Building the Kantorovich potential of seven electrons on 13 sites of a triangular lattice

A finite lattice model has seven electrons, at most one per site. Along two unit vectors at 60°, the sites are A (2,0), B (3,0), C (4,0), D (2,1), E (3,1), F (4,1), G (1,2), H (2,2), J (3,2), K (4,2), L (0,3), M (1,3), P (2,3):

   A B C
    D E F
   G H J K
  L M P

The Coulomb pair energy 100/r is rounded to w = 100, 58, 50, 38, 33, 29, 28 at squared distances r² = 1, 3, 4, 7, 9, 12, 13. The mean occupations are ρ = A 0.5, B 0.3, C 0.2, D 0.6, E 0.3, F 0.2, G 0.9, H 0.7, J 0.4, K 0.3, L 0.9, M 0.9, P 0.8. A plan is a mixture of configurations (lists of occupied sites) with these means, and V is the least mean repulsion of any plan. No quantum state with these occupations has less.

The pair energies are
    B   C   D   E   F   G   H   J   K   L   M   P
A 100  50 100  58  38  58  50  38  29  38  38  33
B     100 100 100  58  50  58  50  38  33  38  38
C          58 100 100  38  50  58  50  28  33  38
D             100  50 100 100  58  38  50  58  50
E                 100  58 100 100  58  38  50  58
F                      38  58 100 100  29  38  50
G                         100  50  33 100 100  58
H                             100  50  58 100 100
J                                 100  38  58 100
K                                      28  38  58
L                                         100  50
M                                             100

Given any potential u on the sites, call a configuration's repulsion minus its sum of u its net energy. If c is the lowest of the 1716 net energies, averaging gives V ≥ c + Σ u_i ρ_i. Start from the potential of ρ less the one unit of charge nearest the site (its own first), rounded: u = A 281, B 313, C 253, D 423, E 394, F 282, G 453, H 491, J 382, K 241, L 356, M 449, P 388. The lowest is AEGHKLP, with c = 1213 − 281 − 394 − 453 − 491 − 241 − 356 − 388 = −1391, so V ≥ −1391 + 2724.8 = 1333.8.

If every lowest configuration has at most k electrons in a set S, but ρ(S) > k, raising u on S by δ gains δ(ρ(S) − k), until a fuller configuration ties. Each step scans many sets for an S with a large gain. It lists the configurations that are lowest, then one that ties with them soonest and its present net energy.
1. S = DGHM has ρ = 3.1 but gets 2 from AEGHKLP. BDFHLMP has 3 there, at 1316 − 313 − 423 − 282 − 491 − 356 − 449 − 388 = −1386, so δ = 5. Now u = (281, 313, 253, 428, 394, 282, 458, 496, 382, 241, 356, 454, 388), c = −1401, V ≥ 1339.3.
2. S = ABCDEGHMP has ρ = 5.2 but gets 5 from AEGHKLP, BDFHLMP. AEGHKMP has 6 there, at 1327 − 281 − 394 − 458 − 496 − 241 − 454 − 388 = −1385, so δ = 16. Now u = (297, 329, 269, 444, 410, 282, 474, 512, 382, 241, 356, 470, 404), c = −1481, V ≥ 1342.5.
3. S = DGH has ρ = 2.2 but gets 2 from AEGHKLP, AEGHKMP, BDFHLMP. BDFGHLP has 3 there, at 1328 − 329 − 444 − 282 − 474 − 512 − 356 − 404 = −1473, so δ = 8. Now u = (297, 329, 269, 452, 410, 282, 482, 520, 382, 241, 356, 470, 404), c = −1497, V ≥ 1344.1.
4. S = AFGLM has ρ = 3.4 but gets 3 from AEGHKLP, AEGHKMP, BDFGHLP, BDFGHMP, BDFHLMP. AEGHKLM has 4 there, at 1282 − 297 − 410 − 482 − 520 − 241 − 356 − 470 = −1494, so δ = 3. Now u = (300, 329, 269, 452, 410, 285, 485, 520, 382, 241, 359, 473, 404), c = −1506, V ≥ 1345.3.
5. S = CFGKLMP has ρ = 4.2 but gets 4 from AEGHKLM, AEGHKLP, AEGHKMP, AEGHLMP, BDFGHLP, BDFGHMP, BDFHLMP. BFGHLMP has 5 there, at 1354 − 329 − 285 − 485 − 520 − 359 − 473 − 404 = −1501, so δ = 5. Now u = (300, 329, 274, 452, 410, 290, 490, 520, 382, 246, 364, 478, 409), c = −1526, V ≥ 1346.3.
6. S = ABCDGHKLMP has ρ = 6.1 but gets 6 from AEGHKLM, AEGHKLP, AEGHKMP, AEGHLMP, BDFGHLP, BDFGHMP, BDFHLMP, BFGHLMP, CDGJLMP, DEGKLMP. BDGHKLP has 7 there, at 1290 − 329 − 452 − 490 − 520 − 246 − 364 − 409 = −1520, so δ = 6. Now u = (306, 335, 280, 458, 410, 290, 496, 526, 382, 252, 370, 484, 415), c = −1562, V ≥ 1346.9.
7. S = ABJ has ρ = 1.2 but gets at most 1 from AEGHKLM, AEGHKLP, AEGHKMP, AEGHLMP, BDFGHLP, BDFGHMP, BDFHLMP, BDGHKLP, BFGHLMP, CDGHKLP, CDGJLMP, DEGKLMP. ACGHJLM has 2 there, at 1283 − 306 − 280 − 496 − 526 − 382 − 370 − 484 = −1561, so δ = 1. Now u = (307, 336, 280, 458, 410, 290, 496, 526, 383, 252, 370, 484, 415), c = −1563, V ≥ 1347.1.
8. S = ADFGHJKLMP has ρ = 6.2 but gets 6 from ACGHJLM, AEGHKLM, AEGHKLP, AEGHKMP, AEGHLMP, BDFGHLP, BDFGHMP, BDFHLMP, BDGHKLP, BDGJLMP, BFGHLMP, CDGJLMP. ADFHLMP has 7 there, at 1288 − 307 − 458 − 290 − 526 − 370 − 484 − 415 = −1562, so δ = 1. Now u = (308, 336, 280, 459, 410, 291, 497, 527, 384, 253, 371, 485, 416), c = −1569, V ≥ 1347.3.

No set is short now, yet the lowest configurations still can't be mixed into ρ. Maximizing over all potentials at once, a linear program, gives u = (302, 322, 266, 454, 397, 286, 500, 528, 385, 253, 371, 485, 416), c = −1554 and V ≥ 1348.2. Its lowest configurations do yield a plan, which attains that bound:
probability | configuration | repulsion | sum of u
0.2 | BDGJLMP | 1379 | 2933
0.1 | ADFHLMP | 1288 | 2842
0.1 | AEGHKLM | 1282 | 2836
0.1 | AEGHKMP | 1327 | 2881
0.1 | AEGHLMP | 1445 | 2999
0.1 | AFGHLMP | 1334 | 2888
0.1 | BDGHKLP | 1290 | 2844
0.1 | CDGHJLM | 1435 | 2989
0.1 | CDGJLMP | 1323 | 2877
Hence V = 0.2·1379 + 0.1·1288 + 0.1·1282 + 0.1·1327 + 0.1·1445 + 0.1·1334 + 0.1·1290 + 0.1·1435 + 0.1·1323 = 1348.2, which is 129.29 below the mean field, Σ_{i<j} w_ij ρ_i ρ_j = 1477.49. Relative to that 129.29, the gap was 11% initially, 4.4% after step 2, 2.2% after step 4, 1.0% after step 6 and 0.70% after step 8.

Other starting points would have given:
trial potential | u, rounded | lowest | V ≥ | gap
zero | 0, 0, 0, 0, 0, 0, 0, 0, 0, 0, 0, 0, 0 | ACFGKLP | 1044 | 235%
the Hartree potential Σ_{j≠i} w_ij ρ_j | 331, 383, 333, 463, 464, 362, 463, 521, 442, 307, 366, 459, 408 | BDFHJLM | 1291.6 | 44%
the Fermi–Amaldi potential, 6/7 of Σ_{j≠i} w_ij ρ_j | 284, 328, 285, 397, 398, 310, 397, 447, 379, 263, 314, 393, 349 | ACGHKLP | 1291.2 | 44%